Delsarte–Yudin bounds for 25 particles on the sphere S⁵ with the Hertzian repulsion max(0, 1 − r/1.7)^(5/2)

N = 25 classical particles lie on the unit sphere in ℝ⁶, and r is the chord between two. The energy E sums max(0, 1 − r/1.7)^(5/2) over all 300 pairs, and E₀ is its minimum. Particles may coincide.

Bounds are rounded outwards (lower ones down, upper ones up). Gaps and the slack on the trial come from the printed bounds.

Write max(0, 1 − r/1.7)^(5/2) as f(t), with t = x·y = 1 − r²/2. The zonal polynomials of S⁵ are P₁ = t, P₂ = (6t² − 1)/5, P₃ = (8t³ − 3t)/5, P₄ = (80t⁴ − 48t² + 3)/35, P₅ = (24t⁵ − 20t³ + 3t)/7, … By the addition theorem, each structure factor S_k = 1 + (2/25) Σ_pairs P_k(t) is a sum of squares. For h = Σ c_k P_k,
E = 312.5 c₀ − 12.5 h(1) + Σ_pairs (f − h) + 12.5 Σ_(k≥1) c_k S_k,
so E₀ ≥ 312.5 c₀ − 12.5 h(1) if h ≤ f and c₁, c₂, … ≥ 0. Numerically f = 0.0434 + 0.139 P₁ + 0.187 P₂ + 0.142 P₃ + 0.0827 P₄ + 0.0581 P₅ + 0.0455 P₆ + 0.0325 P₇ + 0.0267 P₈ + … No coefficient with 1 ≤ k ≤ 20 is below −10⁻⁵.

Linear programs find h, and interval arithmetic proves h ≤ f. The dual optimum (uncertified) gives a particle w partners at each contact point t, and its first negative S_k shows the least degree worth trying next.
degree | t (w) with w ≥ 0.01 | f(t) | lower bound | next S_k ≤ −0.002 (k ≤ 14) | seconds
1 | −0.042 (24) | 0.009 | 2.65 | S₂ = −3.8 | 0.03
2 | −1 (3), 0.094 (21) | 0, 0.02 | 5.20 | S₃ = −3.1 | 0.07
3 | −0.513 (8.9), 0.235 (15.1) | 0, 0.039 | 7.3142 | – | 0.03

The best of 300 descents has, numerically, 10 kinds of site, with t from −0.671 to 0.436. Its S_k start 1.4×10⁻⁵, 0.0048, 0.030, 0.41, 2.1, 1.3, 0.37, 0.90. Its verified energy gives 7.3142 ≤ E₀ ≤ 7.4030. Random positions average 13.022, so the correlation energy (the amount that the upper bound saves) is 5.619. Relative to the correlation energy, the gap is 85% at degree 1, 39% at 2 and 1.6% at 3.

A short certificate is exactly
h = 0.03792 + 0.1175 P₁ + 0.1348 P₂ + 0.0731 P₃,
with h ≤ f proved on 23 subintervals. It has h(1) = 0.36332 against f(1) = 1, so E₀ ≥ 7.3085. Its slack on the trial is 0.0945. From unrounded values, the S_k supply 37.8% of that, including S₂ (8.6%) and S₃ (29.2%). The table shares out the rest, assigning the trial's pairs to the nearest local minimum of f − h.
t | P₁, P₂, P₃ | f | h | pairs | share of slack
−0.513 | −0.513, 0.116, 0.092 | 0 | −0.00004 | 105 | 18.9%
0.235 | 0.235, −0.134, −0.12 | 0.03872 | 0.03872 | 195 | 43.3%

The same h gives E₀ ≥ 0.01896N² − 0.18166N for every N.
N | lower | upper
23 | 5.8516 | 5.9394
24 | 6.5611 | 6.6573
25 | 7.3085 | 7.4030
26 | 8.0938 | 8.1581
27 | 8.91702 | 8.92583